Bosons with frustrated hopping on the Shastry–Sutherland lattice at fixed chemical potential: moment bootstrap

Each site of the infinite Shastry–Sutherland lattice (a square lattice with orthogonal diagonals in every second square) holds any number of bosons, n = b†b. A site has 4 square bonds and 1 diagonal bond.
H = Σ_square (b_i†b_j + h.c.) + Σ_diagonal (b_i†b_j + h.c.) + (5/2) Σ n_i(n_i − 1) + ½ Σ n_i.
Bound e, the lowest energy per site over all particle numbers.

Bounds and proved ranges are rounded outwards (lower ends down, upper ends up). Gaps come from the rounded bounds.

For a first lower bound, dropping (b_i + b_j)†(b_i + b_j) ≥ 0 from every bond leaves (5/2)n(n − 1) − (9/2)n on each site. For n = 0, 1, 2, … this convex function starts 0, −9/2, −4, 3/2, so e ≥ −9/2.

Trial states give the upper bounds −0.996 from a mean-field product with ⟨n⟩ = 0.74 and |⟨b⟩| = 0.80; −1.039 from a product of clusters of 4 sites.

The bootstrap works with the moments of a large periodic lattice's ground state, which stays a ground state when averaged over the space group, complex conjugation and the global phase. Let 1 be a neighbour of site 0 across a square bond and 2 be a neighbour across a diagonal bond, and average over the choices. Then
e = ½⟨n⟩ + (5/2)⟨b†²b²⟩ + 4⟨b₀†b₁⟩ + ⟨b₀†b₂⟩.
Minimizing this under constraints that the ground state obeys gives a lower bound. For any operators O, the matrix ⟨O†O′⟩ is positive (positivity), and ⟨[H, O]⟩ = 0 (stationarity). As no O can lower the energy, the matrix G(O, O′) = ½⟨O†[H, O′] + O′†[H, O]⟩ is positive too (stability). For example,
G(b, b) = −½⟨n⟩ − 5⟨b†²b²⟩ − 4⟨b₀†b₁⟩ − ⟨b₀†b₂⟩
G(b†, b†) = 1/2 + (21/2)⟨n⟩ + 5⟨b†²b²⟩ + 4⟨b₀†b₁⟩ + ⟨b₀†b₂⟩
G(n, n) = −4⟨b₀†b₁⟩ − ⟨b₀†b₂⟩
G(b², b²) = −6⟨b†²b²⟩ − 10⟨b†³b³⟩ − 8⟨b₀†²b₀b₁⟩ − 2⟨b₀†²b₀b₂⟩
G(b†b², b†b²) = −(11/2)⟨b†²b²⟩ − (31/2)⟨b†³b³⟩ − 5⟨b†⁴b⁴⟩ − 8⟨b₀†²b₀b₁⟩ − 2⟨b₀†²b₀b₂⟩ − 4⟨b₀†³b₀²b₁⟩ − ⟨b₀†³b₀²b₂⟩
G(b†², b†²) = 12 + 84⟨n⟩ + 66⟨b†²b²⟩ + 10⟨b†³b³⟩ + 16⟨b₀†b₁⟩ + 4⟨b₀†b₂⟩ + 8⟨b₀†²b₀b₁⟩ + 2⟨b₀†²b₀b₂⟩
G(b, b†b²) = −(11/2)⟨b†²b²⟩ − 5⟨b†³b³⟩ − 4⟨b₀†²b₀b₁⟩ − ⟨b₀†²b₀b₂⟩

The first rung is positivity for the operators 1, b₀², b₀³, and b, b† and n on site 0 and its 5 neighbours. Later rungs add stationarity and stability, which grow with the moments in use, and these groups of operators with their adjoints (not counting any that the first rung has):
hops (10 operators): b_i†b_j, n_j on bonds at site 0
far (22 operators): b within two steps
cubics (52 operators): b_i, n_i b_i, n_i b_j, b_i†b_j² on the hops' bonds
pairs (21 operators): b_i², b_i b_j there
quartics (31 operators): b_i†²b_i², b_i†²b_i b_j, n_i n_j there
integers: ⟨O†(n₀ − m)(n₀ − m − 1)O′⟩ is positive, for m = 0…3 and O of degree 2 or less
Each dual certificate is checked in interval arithmetic. Its residual is controlled by a priori bounds ⟨b†ᵏbᵏ⟩ ≤ 1.9, 2.0, 2.7, 4.2, … for k = 1, 2, …, which follow from G(bᵏ, bᵏ) ≥ 0.

Each row keeps the earlier constraints. Where there was a choice, the first column shows the gap that each candidate would leave, and the best was taken. Gaps to −1.039 are relative to the size of the best trial state's hopping energy, which is 1.97.
gap if added | added | moments | largest matrix | e ≥ | gap | seconds (other candidates excluded)
– | first rung | 15 | 7 | −2.501 | 74% | 0.02
– | stationarity and stability | 30 | 7 | −2.501 | 74% | 0.02
hops 28%, far 74%, cubics 21%, pairs 74%, quartics 72%, integers 74% | cubics | 167 | 32 | −1.454 | 21% | 0.07
hops 16%, far 18%, pairs 19%, quartics 19%, integers 17% | hops | 263 | 32 | −1.345 | 16% | 0.1
far 15%, pairs 15%, quartics 13%, integers 14% | quartics | 1339 | 48 | −1.294 | 13% | 4
far 11%, pairs 12%, integers 12% | far | 1782 | 48 | −1.258 | 11% | 6
pairs 11%, integers 10% | integers | 1782 | 48 | −1.236 | 10% | 6
– | pairs | 1782 | 48 | −1.235 | 9.9% | 7
The last rung has 205 stationarity equations. Its gap is 23% without stability, 14%* without quartics, 13% without cubics, 12% without hops, 12% without far, 11% without integers, 10% without stationarity and 10% without pairs. An asterisk means that the solver stalled short of the optimum, and the entry is the best that was certified with those constraints or some of them.

Some optimal moments of the first and last rungs follow. They are uncertified, and quantities at an optimum use their unrounded values. Extremizing a moment on the last rung, with the energy held below the best trial state's, proves a range for it. A dash marks a first-rung moment that isn't in e, or a range that wasn't calculated.
moment | first rung | last rung | proved range
⟨n⟩ | 1.00 | 0.81 | 0.61 to 0.99
⟨b†²b²⟩ | 0.00 | 0.19 | 0.05 to 0.31
⟨b₀†b₁⟩ | −1.00 | −0.60 | −0.75 to −0.32
⟨b₀†b₂⟩ | 1.000 | 0.283 | –
⟨n₀n₁⟩ | – | 0.576 | –
⟨b†³b³⟩ | – | 0.023 | –
At the last optimum, G(b, b†b²)² ≤ G(b, b) G(b†b², b†b²) reads 0.272² ≤ 0.755 × 0.532. The density is strictly between 0 and 1, which excludes a Mott insulator of integer filling. Maximizing e under the same constraints, with no trial state, gives e ≤ −0.078. In all, −1.235 ≤ e ≤ −1.039. Fitted to the last rung's moments, the operator A ≈ b₀ + 0.59n₀b₀ + 0.41 Σ_square b_j + 0.51 Σ_diagonal b_j − 0.064n₀ Σ_square b_j − 0.11n₀ Σ_diagonal b_j + 0.14 Σ_square n_j b_j + 0.14 Σ_diagonal n_j b_j has ⟨A†A⟩ = 0.0026 before rounding, against 0.81 for its first term alone, so its square is a nearly tight constraint.

With stationarity, stability, cubics, hops and quartics added, at other chemical potentials:
coefficient of Σ n | e ≥ | trial state's e | ⟨n⟩
−3/4 | −2.47 | −2.16 | 0.77 to 1.29
−2 | −3.96 | −3.62 | 1.04 to 1.55